The ground-state spin of Cr₄Ni₄ as a pair of butterflies linked at the wing tips

Sites 1, 3, 6, 8 are Cr³⁺ (s = 3/2); sites 2, 4, 5, 7 are Ni²⁺ (s = 1). H = Σ J Sᵢ·Sⱼ over 12 bonds (model values, cm⁻¹):
J = 20 on 1–2, 1–3, 5–6, 6–8
J = 16 on 2–3, 3–7, 4–8, 5–8
J = 12 on 1–4, 6–7
J = 4 on 2–4, 5–7
Without diagonalizing, which total spin from 0 to 10 has the least energy E(S)? M is the total Sᶻ.

Bounds are rounded outwards (lower ones down, upper ones up) unless marked “about”. Differences and the percentage come from the printed bounds.

Lieb–Mattis fails on the loop 1–2–3–1, with its 3 antiferromagnetic bonds. A best collinear state turns 2, 3, 4, 6 down and frustrates 2–3, 2–4, 5–7, 5–8, for an energy −290 + 2×56 = −178 and |M| = 0.

S(A) sums the spins on the sites A, and a ⊗ b → c gives the sizes of two spins and of their sum. In a coupled state Sᵢ acts as gᵢS(A) (projection theorem), with g = 1 at first. Joining A to B adds the energy K times the product S(A)·S(B), where K = Σ J gᵢgⱼ over the bonds between them:
  S₅ with S₆, 1 ⊗ 3/2 → 3/2: product (3.75 − 2 − 3.75)/2 = −1, K = 20, energy −20; g scales by (2 − 1)/3.75 = 4/15 and 11/15.
  S₁ with S₂, 3/2 ⊗ 1 → 3/2: product (3.75 − 3.75 − 2)/2 = −1, K = 20, energy −20; g scales by (3.75 − 1)/3.75 = 11/15 and 4/15.
  S(1,2) with S₇, 3/2 ⊗ 1 → 5/2: product (8.75 − 3.75 − 2)/2 = 1.5, K = 0, energy 0; g scales by (3.75 + 1.5)/8.75 = 3/5 and 2/5.
  S₄ with S(5,6), 1 ⊗ 3/2 → 5/2: product (8.75 − 2 − 3.75)/2 = 1.5, K = 0, energy 0; g scales by (2 + 1.5)/8.75 = 2/5 and 3/5.
  S(1,2,7) with S₃, 5/2 ⊗ 3/2 → 1: product (2 − 8.75 − 3.75)/2 = −5.25, K = 20×(11/25) + 16×(4/25) + 16×(2/5) = 17.76, energy −93.24; g scales by (8.75 − 5.25)/2 = 7/4 and −3/4.
  S(4,5,6) with S₈, 5/2 ⊗ 3/2 → 1: product (2 − 8.75 − 3.75)/2 = −5.25, K = 16×(2/5) + 16×(4/25) + 20×(11/25) = 17.76, energy −93.24; g scales by (8.75 − 5.25)/2 = 7/4 and −3/4.
  S(1,2,3,7) with S(4,5,6,8), 1 ⊗ 1 → 0: product (0 − 2 − 2)/2 = −2, K = 2×12×(7/10)×(77/100) + 2×4×(7/25)×(7/10) = 14.504, energy −29.008.
So min E ≤ −2×20 − 2×93.24 − 29.008 = −255.488, with S = 0. A matrix-product state certifies E(0) ≤ −261.57. Any sector with a lower bound above that is out.

Split H − 53.25M into solvable pieces, whose minima add up to a lower bound. M′ is a piece's own M:
  6.5 S₃·S₇ − 9.75M′ is least at 3/2 ⊗ 1 → 1/2: 6.5×(−2.5) − 9.75×(1/2) = −21.125; likewise S₄·S₈
  4.5 S₁·S(2,4) − 11.25M′ is least at 3/2 ⊗ 2 → 3/2: 4.5×(−3) − 11.25×(3/2) = −30.375; likewise S₆·S(5,7)
  3.5 S₁·S(3,4) − 1.25M′ is least at 3/2 ⊗ 5/2 → 1: 3.5×(−5.25) − 1.25×1 = −19.625; likewise S₆·S(7,8)
  5 S₃·S(1,7) − 10M′ is least at 3/2 ⊗ 5/2 → 1: 5×(−5.25) − 10×1 = −36.25; likewise S₈·S(4,6)
  4.5 S₃·S(2,7) − 11.25M′ is least at 3/2 ⊗ 2 → 3/2: 4.5×(−3) − 11.25×(3/2) = −30.375; likewise S₈·S(4,5)
  5.75 S(1,2,3)² − 21M′ is least at spin 1: 5.75×2 − 21×1 = −9.5; likewise S(5,6,8)²
  2 S(1,2,4)² − 9.75M′ is least at spin 3/2: 2×3.75 − 9.75×(3/2) = −7.125; likewise S(5,6,7)²
Bonds in several pieces get their full J: 11.5 + 4.5 + 4 = 20 on 1–2; 11.5 + 5 + 3.5 = 20 on 1–3; 4.5 + 4 + 3.5 = 12 on 1–4; 11.5 + 4.5 = 16 on 2–3; 6.5 + 5 + 4.5 = 16 on 3–7 (and bonds equivalent by symmetry). The pieces' fields total 21 + 11.25 + 10 + 9.75 + 1.25 = 53.25 on 1, 3, 6, 8; 21 + 2×11.25 + 9.75 = 53.25 on 2, 5; 2×11.25 + 10 + 2×9.75 + 1.25 = 53.25 on 4, 7. Subtract the squares' s(s+1) terms, 140.25. The sum is −2×21.125 − 2×30.375 − 2×19.625 − 2×36.25 − 2×30.375 − 2×9.5 − 2×7.125 − 140.25 = −449, so at M = S, E(S) ≥ −449 + 53.25S. That reaches −261.57 at S ≈ 3.52, and excludes S ≥ 4.

A moment bound minimizes ⟨H⟩ requiring only ⟨O†O⟩ ≥ 0 for spin polynomials O of a given degree (at degree 3, scalars and vectors on connected sites), and that S² acts as S(S+1) in the moments used. Optimality adds two facts about a sector's lowest state: ⟨[H, Sᵢ·Sⱼ×Sₖ]⟩ = 0, and ⟨[O, [H, O]]⟩ ≥ 0 for O = Σ c Sᵢ·Sⱼ. Certified bounds on E(S) (costs are for S = 0), with a dash where one wasn't run:
S | multiplets | degree 1 (16 moments, <0.1 s) ≥ | degree 2 (230, <0.1 s) ≥ | + optimality (230, 0.2 s) ≥ | + degree 3 (1015, 0.9 s) ≥ | trial ≤
0 | 168 | −330.93 | −264.93 | −264.49 | −261.85 | −261.57
1 | 451 | −332.04 | −263.14 | −262.21 | −259.23 | −258.09
2 | 601 | −321.81 | −248.93 | – | – | –
3 | 598 | −300.14 | −221.80 | – | – | –
The spins not listed are already excluded.

Degree 1 removes none; degree 2 removes S = 2 and 3; optimality removes none; degree 3 removes S = 1. E(0) is enclosed to 0.28 cm⁻¹ (0.11% of 261.57). So the ground state has S = 0, as the collinear state suggests. The lowest level of another spin lies between −259.23 + 261.57 = 2.34 and −258.09 + 261.85 = 3.76 cm⁻¹ higher. In H − hM, no higher spin crosses before h = 2.34 cm⁻¹, about 2.5 T at g = 2 (0.9337 cm⁻¹ per tesla).

Uncertified, symmetrized ⟨Sᵢ·Sⱼ⟩ at S = 0 in the last relaxation (trial state in brackets), for one bond of each symmetry class: −1.00 (−0.99) on 1–2, −2.36 (−2.35) on 1–3, −1.59 (−1.58) on 1–4, −0.81 (−0.84) on 2–3, −0.14 (−0.17) on 2–4, −1.94 (−1.94) on 3–7.